Frustrating spins 1/2 on a polyhedron of 8 triangles and 5 quadrilaterals

All 11 sites have spin s = 1/2. H = Σ J Sᵢ·Sⱼ over 22 bonds:
J = 2 on 2–11, 6–7, 7–8, 7–10, 8–9, 8–11, 9–10, 10–11
J = −1 on 1–2, 2–3, 2–5, 3–6, 3–8, 4–6, 5–6, 5–10, 7–9, 9–11
J = x on 1–3, 1–5, 3–4, 4–5
As x rises from 0, bound the first point x* at which the ground state's total spin changes.

Bounds are rounded outwards (lower ones down, upper ones up), and the intercepts and slopes of the states' lines are rounded up. Percentages come from the printed bounds.

Write H = A + xB. For x ≤ 0, Lieb–Mattis applies to the sublattices {1…6,8,10} and {7,9,11}, of spins 8×1/2 = 4 and 3×1/2 = 3/2, so S = 5/2. Let E be the lowest energy with S = 5/2, and F that of the other 5 sectors. Certified diagonalization (<0.1 s) gives, at x = 0:
S | multiplets | energy ≥ | slope ⟨B⟩ ≤
1/2 | 132 | −7.747 | −1.510
3/2 | 165 | −8.262 | 0.043
5/2 | 110 | −8.566 | 0.981
7/2 | 44 | −6.915 | 0.990
9/2 | 10 | −3.667 | 0.997
11/2 | 1 | 1.499 | 1.001

Split B into solvable pieces, with S(…) summing spins:
  S(1,4)·S(3,5) ≥ −1×(1 + 1) = −2
So B ≥ −2. By Weyl, F ≥ −8.262 − 2x while E's state at x = 0 gives E ≤ −8.565 + 0.981x, so x* ≥ 0.303/2.981 ≥ 0.101.

E and F are concave, so they lie above their chords and below their states' lines ⟨A⟩ + x⟨B⟩. The spin holds while one of E's lines is under F's chords, and has changed once one of F's lines is under E's chords. A coarse scan first finds the spin changed at x = 0.5, so start there.
x = 0.5: E ≥ −8.083 with line −8.554 + 0.945x, and F ≥ −8.563 (S = 1/2) with line −7.699 − 1.724x.
  −8.565 + 0.981x minus F's chord is −0.303 at 0 and 0.4885 at 0.5, so x* ≥ 0.5×0.303/0.7915 ≥ 0.19.
  −7.699 − 1.724x minus E's chord is 0.867 at 0 and −0.478 at 0.5, so x* ≤ 0.5×0.867/1.345 ≤ 0.33.
x = 0.25: E ≥ −8.322 with line −8.564 + 0.97x, and F ≥ −8.252 (S = 3/2) with line −8.26 + 0.035x.
  [0, 0.25] is safe: at worst, at 0.25, −8.321 < −8.252.
  −8.564 + 0.97x minus F's chord is −0.0695 at 0.25 and 0.484 at 0.5, so x* ≥ 0.25 + 0.25×0.0695/0.5535 ≥ 0.281.
  −7.699 − 1.724x minus E's chord is 0.192 at 0.25 and −0.478 at 0.5, so x* ≤ 0.25 + 0.25×0.192/0.67 ≤ 0.322.
x = 0.35: E ≥ −8.226 with line −8.562 + 0.962x, and F ≥ −8.325 (S = 3/2) with line −8.008 − 0.903x.
  −8.562 + 0.962x minus F's chord is −0.0695 at 0.25 and 0.0997 at 0.35, so x* ≥ 0.25 + 0.1×0.0695/0.1692 ≥ 0.2910.
  −8.008 − 0.903x minus E's chord is 0.08825 at 0.25 and −0.09805 at 0.35, so x* ≤ 0.25 + 0.1×0.08825/0.1863 ≤ 0.2974.
x = 0.295: E ≥ −8.2785 with line −8.5634 + 0.9663x, and F ≥ −8.2751 (S = 3/2) with line −8.0116 − 0.8931x.
  [0.25, 0.295] is safe: at worst, at 0.295, −8.278 < −8.276.
  −8.5634 + 0.9663x minus F's chord is −0.0032415 at 0.295 and 0.099805 at 0.35, so x* ≥ 0.295 + 0.055×0.0032415/0.1030465 ≥ 0.2967.
  −8.0116 − 0.8931x minus E's chord is 0.0034355 at 0.295 and −0.098185 at 0.35, so x* ≤ 0.295 + 0.055×0.0034355/0.1016205 ≤ 0.2969.

So 0.2967 ≤ x* ≤ 0.2969. The width is 0.067% of the lower end, and Weyl's bound reached 34% of that end. To first order in x, S = 3/2 would cross at (−8.262 + 8.566)/(0.981 − 0.043) ≈ 0.324. Classical spins start to cant near 0.360. Further diagonalization finds a ground state with S = 3/2 at x = 0.298; S = 1/2 at x = 0.5, 1, 1.5, 2, 3, 5 and 10.